Lehmann's bounds on four ¹B₂ levels of He₄⁶⁺ (pair of crossed bonds R apart, R = 1.25 bohr)

Two electrons move in the continuum around fixed nuclei: the bonds He(1)–He(2) and He(3)–He(4) have length R and are perpendicular to each other and to the line between their midpoints, which are R apart, where R = 1.25. In atomic units Ĥ = h₁ + h₂ + 1/r₁₂, with h = −∇²/2 − 2/r_He(1) − 2/r_He(2) − 2/r_He(3) − 2/r_He(4). Energies omit the nuclear repulsion, 2·4/1.25 + 4·4/1.531 ≈ 16.851. The point group is D2d, with He(1) at (0.44, −0.44, −0.63), He(2) at (−0.44, 0.44, −0.63), He(3) at (0.44, 0.44, 0.63) and He(4) at (−0.44, −0.44, 0.63). In the sector ¹B₂ (transforming like z), the levels are E₀ ≤ E₁ ≤ …, with each multiplet counted once. Enclose the lowest few together.

Energy bounds are rounded outwards (lower ones and ρ down, upper ones up), and certified gaps are rounded up. Heights above E₀ and their percentages come from the printed bounds.

The states of h below −1.5 are counted by the eigenvalues above 1 of its Birman–Schwinger kernel. Expanding that in 2024 Sturmians, with a bound on the rest, shows that eigenvalue number 30 is at most 0.974, so there are only 29: 6×a₁ + 6×b₂ + 7×e + 2×b₁ + a₂. Gaussian orbitals |i⟩ approximate those, and 3×a₁ + e + 2×b₂ + b₁ more allow for correlation. Bounds on their residuals prove h ≥ Σ eᵢ|i⟩⟨i| − 1.5(1 − P), where P projects on all 37. These are the main ones used below, with their radius about the centre of charge and their e:

orbital | √⟨r²⟩ | e
1a₁ | 0.905 | −7.208
1b₂ | 1.09 | −5.906
1e | 1.14 | −5.353
2a₁ | 1.72 | −3.500
3a₁ | 1.7 | −3.222
2b₂ | 1.7 | −3.152
3b₂ | 2.2 | −2.731
4b₂ | 2.4 | −2.020

Without repulsion a configuration has its bare energy, the sum of its e. A state with an electron outside P is only known to lie above −7.208 − 1.5 = −8.708, a ceiling on every bound from these orbitals. Bazley's projection restores part of the repulsion: by Cauchy–Schwarz, 1/r₁₂ is at least the operator that is (Q r₁₂ Q)⁻¹ on a set Q of configurations and 0 elsewhere, so that replacement lowers every level.

Alone in Q, a configuration is lifted by 1/⟨r₁₂⟩, which is less than its true ⟨1/r₁₂⟩, while the others stay at their bare energies. The lowest few are:

sector | configuration | bare | ⟨r₁₂⟩ | bare + 1/⟨r₁₂⟩ | ⟨1/r₁₂⟩
¹B₂ | 1a₁ 1b₂ | −7.208 − 5.906 = −13.114 | 1.062 | −12.17 | 1.24
¹B₂ | (1e)² | −5.353 − 5.353 = −10.706 | 1.345 | −9.96 | 1.04
¹B₂ | 1a₁ 2b₂ | −7.208 − 3.152 = −10.360 | 1.761 | −9.79 | 0.718
¹B₂ | 1a₁ 3b₂ | −7.208 − 2.731 = −9.939 | 2.252 | −9.49 | 0.583
¹B₂ | 1b₂ 2a₁ | −5.906 − 3.500 = −9.406 | 1.746 | −8.83 | 0.755
¹B₂ | 1a₁ 4b₂ | −7.208 − 2.020 = −9.228 | 2.423 | −8.82 | 0.495
¹B₂ | 1b₂ 3a₁ | −5.906 − 3.222 = −9.128 | 1.818 | −8.58 | 0.730

That projection supplies a ρ ≤ Eₙ. Take the lowest n Ritz functions ψ of K correlated Gaussians, with upper bounds λ and residuals r = (Ĥ − λ)ψ. If their matrix of (Ĥ − x)(Ĥ − ρ) has k negative eigenvalues, then at least k levels lie between x and ρ, so Eₙ₋ₖ > x. That is Lehmann's bound. Even with half its kinetic energy, h is certified to stay above −9.3. So with T the electrons' kinetic energy and any s > 0, Ĥ + c ≥ (T + s)/2 for c = 18.6 + s/2. Dividing the product by Ĥ + c gives a weighted bound, in which (ρ + c)μ takes the place of ‖r‖² when x is near λ, for a certified μ ≥ 2⟨r|(T + s)⁻¹|r⟩. For comparison, "one by one" estimates the gap from applying that to single functions from the top down, each taking as its ρ the better of the result for the level above and Bazley's bound on it.

¹B₂ has 9·8 (a₁⊗b₂) + 8·9/2 (e⊗e) + 3·1 (b₁⊗a₂) = 111 configurations. With Q made from the lowest orbitals:

orbitals | size of Q | E₀ ≥ | E₁ ≥ | E₂ ≥ | E₃ ≥ | E₄ ≥
2 | 1 | −12.173 | −10.706 | −10.360 | −9.939 | −9.406
4 | 2 | −12.148 | −10.360 | −9.939 | −9.920 | −9.406
5 | 3 | −12.148 | −10.360 | −9.939 | −9.919 | −9.228
8 | 6 | −12.119 | −10.360 | −9.939 | −9.903 | −9.228
11 | 12 | −12.099 | −9.941 | −9.709 | −9.474 | −9.228
17 | 26 | −12.095 | −9.927 | −9.694 | −9.471 | −9.014
29 | 66 | −12.082 | −9.921 | −9.669 | −9.452 | −8.819
33 | 86 | −12.074 | −9.913 | −9.655 | −9.447 | −8.817
37 | 111 | −12.042 | −9.906 | −9.631 | −9.425 | −8.811

Take n = 4, ρ = −8.811, s = 5 and c = 21.1. In brackets is each Ritz value's gap to its weighted lower bound, with both rounded outwards:

K | λ₀ | λ₁ | λ₂ | λ₃ | seconds
4 | −11.582 (5.965) | −9.457 (7.547) | −9.086 (5.714) | −8.989 (4.475) | 0.7
8 | −11.860 (2.532) | −9.723 (3.166) | −9.360 (3.246) | −9.152 (2.692) | 1.3
16 | −11.944 (0.244) | −9.812 (1.776) | −9.484 (1.765) | −9.334 (1.447) | 2.9
32 | −11.968 (0.077) | −9.860 (0.267) | −9.542 (0.414) | −9.392 (0.434) | 7.6
64 | −11.975 (0.018) | −9.869 (0.067) | −9.552 (0.114) | −9.404 (0.115) | 24
128 | −11.9774 (0.0029) | −9.872 (0.013) | −9.555 (0.023) | −9.406 (0.025) | 86

At K = 128, the certified gaps compare with the estimates from the matrix's diagonal alone:

level | ‖r‖²/(ρ − λ) | unweighted gap | μ(ρ + c)/(ρ − λ) | weighted gap | one by one
E₀ | 0.853/3.1664 ≈ 0.27 | 0.28 | 0.000725·12.289/3.1664 ≈ 0.0028 | 0.0029 | 0.0039
E₁ | 0.901/1.061 ≈ 0.85 | 0.98 | 0.00103·12.289/1.061 ≈ 0.012 | 0.013 | 0.049
E₂ | 0.929/0.744 ≈ 1.2 | 1.3 | 0.00131·12.289/0.744 ≈ 0.022 | 0.023 | 0.12
E₃ | 0.826/0.595 ≈ 1.4 | 1.3 | 0.00116·12.289/0.595 ≈ 0.024 | 0.025 | 0.024

level | leading configurations (uncertified) | best enclosure | height above E₀
E₀ | 1a₁ 1b₂ 97% | [−11.9803, −11.9774] | —
E₁ | (1e)² 51%, 1a₁ 2b₂ 45% | [−9.885, −9.872] | [2.0924, 2.1083] (±0.38%)
E₂ | 1a₁ 2b₂ 51%, (1e)² 43% | [−9.578, −9.555] | [2.3994, 2.4253] (±0.54%)
E₃ | 1a₁ 3b₂ 93% | [−9.425, −9.406] (Bazley's) | [2.5524, 2.5743] (±0.43%)